A ring of 18 squares around 1/4 of a flux quantum

· A B C D ·
· E F G H ·
· I ○ J K ·
L M N O P Q
· R · · · ·

A flux f = 1/4 threads the hole ○, and the lettered unit squares are field-free, with Neumann walls. Bound the lowest eigenvalue λ₁ of the continuum magnetic Laplacian.

Bounds, including those on the difference between two levels, are rounded outwards (lower ones down, upper ones up). Gaps and that difference come from the printed bounds.

For an upper bound, let ψ have constant modulus, and let its phase change only across the strips from the hole to the outside: I and N of length 1; BF and JK of length 2. They add like resistors, to Σ1/length = 3, so λ₁ ≤ (π/2)²/(18×3) ≤ 0.0457.

From below, split ψ into its means on the squares and a remainder, which costs at least π². That gives 1/λ₁ ≤ 1/a + 1/π², where a is the lowest level of the squares' graph Laplacian, with the phase π/2 on MN. Less 0.0203, that matrix has these Gaussian pivots:

square | neighbours | diagonal | pivot
A | B E | 1.9797 | 1.980
B | A C F | 2.9797 | 2.475
C | B D G | 2.9797 | 2.576
D | C H | 1.9797 | 1.591
E | A F I | 2.9797 | 2.351
F | B E G | 2.9797 | 1.839
G | C F H J | 3.9797 | 2.646
H | D G K | 2.9797 | 1.673
I | E M | 1.9797 | 1.301
J | G K O | 2.9797 | 2.410
K | H J P | 2.9797 | 1.632
L | M | 0.9797 | 0.980
M | I L N R | 3.9797 | 2.149
N | M O | 1.9797 | 1.514
O | J N P | 2.9797 | 1.705
P | K O Q | 2.9797 | 1.288
Q | P | 0.9797 | 0.203
R | M | 0.9797 | 0.00033

All 18 are positive, so a > 0.0203 and λ₁ ≥ 0.0202. On Crouzeix–Raviart triangles of diameter h:

h | edges | Liu's bound | linear Ritz | gap/Ritz | time
1 | 121 | 0.0223 | 0.0289 | 23% | 20 ms
1/2 | 458 | 0.0239 | 0.0266 | 10% | 40 ms
1/4 | 1780 | 0.0246 | 0.0258 | 4.7% | 70 ms
1/8 | 7016 | 0.02498 | 0.02541 | 1.7% | 0.3 s

Given Liu's bound on a higher level, Lehmann–Goerisch with quartic elements encloses two.

f | graph bound | given | λ₁ | λ₂ | strips' bound
1/10 | 0.00332 | λ₃ ≥ 0.401 | 0.004150 to 0.004151 | 0.2684 to 0.2685 | π²/1350 ≤ 0.00732
1/5 | 0.0130 | λ₃ ≥ 0.424 | 0.01633 to 0.01634 | 0.2330 to 0.2331 | 2π²/675 ≤ 0.0293
1/4 | 0.0202 | λ₃ ≥ 0.436 | 0.02519 to 0.02520 | 0.2130 to 0.2131 | π²/216 ≤ 0.0457
3/10 | 0.0286 | λ₃ ≥ 0.446 | 0.03560 to 0.03561 | 0.1929 to 0.1930 | π²/150 ≤ 0.0658
2/5 | 0.0474 | λ₃ ≥ 0.461 | 0.05907 to 0.05909 | 0.1557 to 0.1558 | 8π²/675 ≤ 0.117
9/20 | 0.0556 | λ₃ ≥ 0.464 | 0.06938 to 0.06939 | 0.1419 to 0.1420 | 3π²/200 ≤ 0.149
1/2 | 0.0593 | λ₃ ≥ 0.466 | 0.07391 to 0.07392 | 0.1362 to 0.1363 | π²/54 ≤ 0.183

At f = 1/2 they avoid crossing by 0.0622 to 0.0624, and the lower quartic state has these probabilities, in percent and uncertified:

   ·  6.0  7.2  8.7  9.6    ·
   ·  4.0  6.2  8.2  9.2    ·
   ·  0.9    ○  7.1  8.5    ·
<0.1  0.1  1.6  5.3  8.0  9.3
   ·  0.1    ·    ·    ·    ·